Effective mass along ∇z from the ground state's density, in a hexagonal lattice with space group P3̄c1

In the infinite continuum, H = −∇² + (∇²√ρ)/√ρ has ground state √ρ, where

ρ = 1 − 0.1 C₁ − 0.15 C₂
C₁ = cos x + cos y + cos(x − y)
C₂ = cos(3x − 2y − z) − cos(3x − y + z) − cos(2x − 3y − z) + cos(2x + y + z) + cos(x − 3y + z) − cos(x + 2y − z)

The coordinates are the phases of the reciprocal basis vectors, in which ∇² = ∂x² + ∂x∂y + ∂y² + 1.5∂z². For small k along ∇z the lowest band is φ|k|². Bound φ = m/m*, which is also a mean-field condensate's superfluid fraction at this density.

Bounds are rounded outwards (lower ones down, upper ones up). Percentages come from the printed numbers.

For periodic u, the state √ρ exp(iκ(z + u)) has energy κ²J, where J = ⟨ρ|∇(z + u)|²⟩ is a mean over the cell. The best u is exact to order κ², so φ = min J/1.5. Subdividing the cell proves 0.19 ≤ ρ ≤ 1.74, so φ ≥ 0.19. By Cauchy–Schwarz, any conserved current also gives a lower bound. A uniform one gives φ ≥ 1/⟨1/ρ⟩ ≥ 0.89, and straight streamlines (Leggett) the mean of each line's harmonic mean, φ ≥ 0.92. At fixed z, ρ averages to 1, so no u(z) improves on φ ≤ 1.

Any u has a residual r = ∇·ρ∇(z + u), and correcting it would lower J by exactly ⟨r (−∇·ρ∇)⁻¹ r⟩. Replacing ρ there by its extremes puts the minimum between J − R/0.19 and J − R/1.74, where R = ⟨r (−∇²)⁻¹ r⟩. These ten waves are needed, with −∇²f = tf:

wave | t | mean square
f₁ = sin(3x − 2y − z) + sin(3x − y + z) − sin(2x − 3y − z) − sin(2x + y + z) − sin(x − 3y + z) − sin(x + 2y − z) | 8.5 | 3
f₂ = [sin(2x − y) − sin(x − 2y) − sin(x + y)] cos z | 4.5 | 3/4
f₃ = sin(x − 2z) − sin(y + 2z) − sin(x − y + 2z) | 7 | 3/2
f₄ = sin(3x − 2y + z) + sin(3x − y − z) − sin(2x − 3y + z) − sin(2x + y − z) − sin(x − 3y − z) − sin(x + 2y + z) | 8.5 | 3
f₅ = sin(3x − 2y + 2z) − sin(3x − y − 2z) + sin(2x − 3y + 2z) − sin(2x + y − 2z) − sin(x − 3y − 2z) + sin(x + 2y + 2z) | 13 | 3
f₆ = [sin(4x − 2y) − sin(2x − 4y) − sin(2x + 2y)] cos z | 13.5 | 3/4
f₇ = sin(4x − 3y − z) + sin(4x − y + z) − sin(3x − 4y − z) − sin(3x + y + z) − sin(x − 4y + z) − sin(x + 3y − z) | 14.5 | 3
f₈ = sin(4x − 2z) − sin(4y + 2z) − sin(4x − 4y + 2z) | 22 | 3/2
f₉ = sin(5x + 2z) − sin(5y − 2z) − sin(5x − 5y − 2z) | 31 | 3/2
f₁₀ = sin(6x − 4y − 2z) − sin(6x − 2y + 2z) + sin(4x − 6y − 2z) − sin(4x + 2y + 2z) − sin(2x − 6y + 2z) + sin(2x + 4y − 2z) | 34 | 3

∇z·∇C₁ = 0 and ∇z·∇C₂ = 1.5 f₁. So u = 0 has r = −0.225 f₁ and R = 0.225²×3/8.5 ≈ 0.01787, giving 0.937 ≤ φ ≤ 0.994. Next vary u in f₁.

−∇·(C₁∇f₁) = 6 f₂ + 4 f₄ + (21/2) f₆ + (11/2) f₇
−∇·(C₂∇f₁) = −(7/2) f₃ − (13/2) f₅ − 11 f₈ + (31/2) f₉ + (17/2) f₁₀

With coefficient c₁, J = 1.5 + 1.35 c₁ + 25.5 c₁². Near its minimum, u = −0.026 f₁ has J ≈ 1.48214 and
r = −0.004 f₁ − 0.0156 f₂ + 0.01365 f₃ − 0.0104 f₄ + 0.02535 f₅ − 0.0273 f₆ − 0.0143 f₇ + 0.0429 f₈ − 0.06045 f₉ − 0.03315 f₁₀.
Then R ≈ 0.000756 (its largest parts being 23% from f₉, 20% from f₅ and 17% from f₈), so 0.9854 ≤ φ ≤ 0.9879. The best u has the symmetry of ∇z·∇ρ, and all such waves up to a cutoff give:

symmetrized waves in u | J/1.5 ≤ | φ ≥ | φ ≤ | width/(1 − φ) | time
9 with t ≤ 8.5 | 0.9881 | 0.9856 | 0.9878 | 18% | 1 ms
21 with t ≤ 15 | 0.9879 | 0.9862 | 0.9877 | 12% | 0.9 ms
48 with t ≤ 27 | 0.9878 | 0.9865 | 0.9877 | 9.6% | 1 ms
111 with t ≤ 49 | 0.987490 | 0.987428 | 0.987483 | 0.44% | 6 ms
245 with t ≤ 81 | 0.9874757 | 0.9874690 | 0.9874750 | 0.048% | 10 ms
447 with t ≤ 122.5 | 0.9874743 | 0.9874729 | 0.9874741 | 0.0096% | 23 ms

So 1.0126847 ≤ m*/m ≤ 1.0126861. Second order in ρ − 1 gives 1 − 0.01787/1.5, which is provably too high, by about 4.9% of 1 − φ. Along ∇x, φ lies in [0.9617, 0.9621], so that direction is heavier.

Changing the modulation gives:

ρ | second order | certified φ
1 − 0.05 C₁ − 0.075 C₂ | 0.9970 | [0.9969, 0.9970]
1 − 0.15 C₂ | 0.9881 | [0.9876, 0.9877]
1 − 0.1 C₁ | 1 | 1